Partition function of an Ising antiferromagnet on the Petersen graph

Spins σ = ±1 on sites a to j have H = −ΣJσσ′ over 15 bonds.
J = −1: ab, ae, af, bc, bg, cd, ch, de, di, ej, fh, fi, gi, gj, hj
Bound ln Z at kT = 2.

Bounds are rounded outwards (lower ones down, upper ones up), and the gaps between them come from the printed numbers.

As a trial state, keep only the tree ae, bc, bg, cd, de, ej, fh, fi, gi. Correlations multiply along it, with t = tanh(1/2) = 0.4621, so the other bonds' J⟨σσ⟩ are: ab via edc, −t⁴; af via edcbgi, t⁷; ch via bgif, t⁵; di via cbg, −t⁴; gj via bcde, t⁵; hj via figbcde, −t⁸. Gibbs–Bogoliubov adds (−2t⁴ + 2t⁵ + t⁷ − t⁸)/T to 10 ln 2 + 9 ln cosh(1/2), so ln Z ≥ 7.989. Retuning the tree's correlations gives 7.993, with cd moving most, to −0.41.

If a random tree contains each bond with probability ρ, then H is the mean of tree models with couplings J/ρ, and convexity bounds ln Z from above. With the two trees
ae, af, bc, bg, cd, di, fh, fi, gj
ab, af, ch, de, di, ej, fh, gi, hj
equally likely, ln Z ≤ 10 ln 2 + 6 ln cosh(1) + 3 ln cosh(1/2) ≤ 9.895. Over all 2,000 spanning trees, ρ is the effective resistance: 3/5 on every bond. That gives 9.751.

Any n sites can hold Σρ ≤ n − 1, and within that limit the best ρ evens out |J|/ρ. The densest part is the whole graph, with Σ|J| = 15 for nine tree bonds. So ln Z ≤ 10 ln 2 + 9 ln cosh(5/6) ≤ 9.751, whatever the signs.

Splitting Z by the relative signs of some spins merges them into one, which feels the sum of their fields. Each line bounds one branch's ln Z with its own best ρ, after any constant ΣJσσ′/T among the merged spins.
a = c: field −2b − d − e − f − h; 9 ln 2 + ln cosh(1) + 7 ln cosh(13/14) ≤ 9.3356
a = −c: field d − e − f + h; 9 ln 2 + 7 ln cosh(6/7) + ln cosh(1/2) ≤ 8.6656
a = c = d: field −2b − 2e − f − h − i; −1/2 + 8 ln 2 + 7 ln cosh(1) ≤ 8.0817
a = c = −d: field −2b − f − h + i; 1/2 + 8 ln 2 + ln cosh(1) + 5 ln cosh(9/10) + ln cosh(1/2) ≤ 8.3983
a = −c = d: field −2e − f + h − i; 1/2 + 8 ln 2 + ln cosh(1) + 5 ln cosh(9/10) + ln cosh(1/2) ≤ 8.3983
a = −c = −d: field −f + h + i; −1/2 + 8 ln 2 + 3 ln cosh(5/6) + 2 ln cosh(3/4) + 2 ln cosh(1/2) ≤ 6.7416
a = c = d = f: field −2b − 2e − 2h − 2i; −1 + 7 ln 2 + 6 ln cosh(13/12) ≤ 6.844
a = c = d = −f: field −2b − 2e; 7 ln 2 + 2 ln cosh(1) + 2 ln cosh(3/4) + 2 ln cosh(1/2) ≤ 6.477
a = c = −d = f: field −2b − 2h; 7 ln 2 + 2 ln cosh(1) + 2 ln cosh(3/4) + 2 ln cosh(1/2) ≤ 6.477
a = c = −d = −f: field −2b + 2i; 1 + 7 ln 2 + 3 ln cosh(1) + 3 ln cosh(1/2) ≤ 7.514
a = −c = d = f: field −2e − 2i; 7 ln 2 + 2 ln cosh(1) + 2 ln cosh(3/4) + 2 ln cosh(1/2) ≤ 6.477
a = −c = d = −f: field −2e + 2h; 1 + 7 ln 2 + 3 ln cosh(1) + 3 ln cosh(1/2) ≤ 7.514
a = −c = −d = f: field 0; −1 + 7 ln 2 + 5 ln cosh(1/2) ≤ 4.453
a = −c = −d = −f: field 2h + 2i; 7 ln 2 + 2 ln cosh(1) + 2 ln cosh(3/4) + 2 ln cosh(1/2) ≤ 6.477
The table sums Z over these branches and those of further splits, giving each its own retuned tree for the lower bound. The spins are picked greedily for the upper bound, in an untimed search. Gaps are relative to ln Z − 10 ln 2, which by enumeration is 1.650.
spins merged | ln Z ≥ | ln Z ≤ | gap | time
ac | 8.172 | 9.749 | 96% | 0.09 s
acd | 8.343 | 9.470 | 68% | 0.2 s
acdf | 8.482 | 8.895 | 25% | 0.2 s
acdfg | 8.548 | 8.910 | 22% | 0.3 s
acdfgj | 8.581 | 8.582 | 0.061% | 0.05 s

Of twelve rings of 5 bonds, all are frustrated; of ten rings of 6 bonds, none is frustrated. Enumeration gives the levels −9 (×10), −7 (×60), −5 (×120), −3 (×120), … and ln Z = 8.581. Bethe's choice ρ = 1 gives 8.733, which the bounds already show to be too high. At other temperatures, without branching, ln Z is bounded as follows.
T | tree ≥ | exact | reweighted ≤
8 | 7.00 | 7.05 | 7.13
4 | 7.20 | 7.39 | 7.70
1 | 10.89 | 12.03 | 16.01
1/2 | 19.44 | 20.41 | 30.71